Bounds on the magnetization curve of the spin-1 Heisenberg antiferromagnet on the bilayer honeycomb lattice, J = (1/3, 1)

Spins 1 sit on the infinite bilayer honeycomb lattice. Its 2D cell has four sites (A1 to A4), and A2(−1,0) is A2 shifted by (−1,0) cells. Each cell's eight bonds form two symmetry classes:
class 1, J₁ = 1/3: A1–A2, A1–A2(−1,0), A1–A2(0,−1), A3–A4, A3–A4(1,0), A3–A4(0,1) (in a layer, making separate nets)
class 2, J₂ = 1: A1–A4, A2–A3 (rungs, making dimers)
H = Σ J Sᵢ·Sⱼ − h Σ Sᶻᵢ counts each bond once, with ħ = 1. Bound the ground-state energy per site e at every h ≥ 0, and the field h* at which all spins become polarized.

Decimal bounds and ranges are rounded outwards (lower ends down, upper ends up). Gaps come from the rounded bounds.

Let c₁, c₂ be the mean of ⟨S·S⟩ over each class, and m that of ⟨Sᶻ⟩. Then e = (1/2)c₁ + (1/2)c₂ − hm. A piece with total spin T has Tᶻ ≤ T, so any rising line under its levels, plotted against T, is an operator inequality in Tᶻ. Averaged over the piece's symmetry copies, it holds for these means in any state. S₁, S₂, … are a piece's spins as listed, and a sum of spins shares its letter with its quantum number.

The bond A1–A2 has levels −2, −1, 1 at T = 0, 1, 2, so c₁ ≥ max[−2, 2m − 2, 4m − 3].
The bond A1–A4 likewise gives c₂ ≥ max[−2, 2m − 2, 4m − 3].
(a) On the square {A1, A3, A2, A4} (opposite corners first), K = S₁+S₂, L = S₃+S₄ and T = K+L give K·L = (1/2)T(T+1) − (1/2)L(L+1) − (1/2)K(K+1). Its lowest level for each T is −6, −5, −3, 0, 4 at T = 0, 1, 2, 3, 4, and Tᶻ averages to 4m. So
  2c₁ + 2c₂ ≥ max[−6, 4m − 6, 8m − 7, 12m − 9, 16m − 12].

Minimizing e under these, with c₁ ≤ 1, c₂ ≤ 1 and |m| ≤ 1, gives a broken line:
h | optimal c₁, c₂ | optimal m | e ≥
0 to 1 | −1, −2 | 0 | −3/2
1 to 2 | −1, −3/2 | 1/4 | −5/4 − (1/4)h
2 to 3 | −1/2, −1 | 1/2 | −3/4 − (1/2)h
3 to 4 | 0, 0 | 3/4 | −(3/4)h
above 4 | 1, 1 | 1 | 1 − h
As e is concave in h, and its slope is at least −1, only the corners need proof, each by a positive combination of the inequalities:
  h = 0: e = (1/2)(c₁ + c₂) ≥ −3/2
  h = 1: e = (1/2)(c₁ + c₂ − 2m) ≥ −3/2
  h = 2: e = (1/2)(c₁ + c₂ − 4m) ≥ −7/4
  h = 3: e = (1/2)(c₁ + c₂ − 6m) ≥ −9/4
  h = 4: e = (1/2)(c₁ − 4m) + (1/2)(c₂ − 4m) ≥ −3/2 − 3/2 = −3

Trial states give upper bounds. In the cone state the spins have azimuth 0° at A1, 180° at A2, 0° at A3, 180° at A4 in every cell, and one polar angle θ. So e ≤ −sin²θ + cos²θ − h cos θ, which is least at cos θ = (1/4)h, up to 1.
State 1 has A1 and A3 down and the rest up: c₁ = −1, c₂ = −1 and m = 0, so e ≤ −1.
State 2 has all spins up: c₁ = 1, c₂ = 1 and m = 1, so e ≤ 1 − h.

The pieces are added one at a time below. Gaps are relative to 1.000, the size of the trial energy at h = 0. The last column is what the inequalities allow once e is at most the trial energy, before that is rounded.
h | e ≥ from bonds | with (a) | e ≤ | gap | m over its saturated value
0 | −2.000 | −1.500 | −1.000 (state 1) | 50% | ≤ 0.38
1 | −2.000 | −1.500 | −1.125 (cone) | 38% | ≤ 0.57
2 | −2.000 | −1.750 | −1.500 (cone) | 25% | ≤ 0.75
3 | −2.500 | −2.250 | −2.125 (cone) | 13% | 0.37 to 0.88

Above h = 4 the lower bound equals the polarized state's energy, so h* ≤ 4. The cone is lower than that state up to h = 4. So h* = 4 exactly.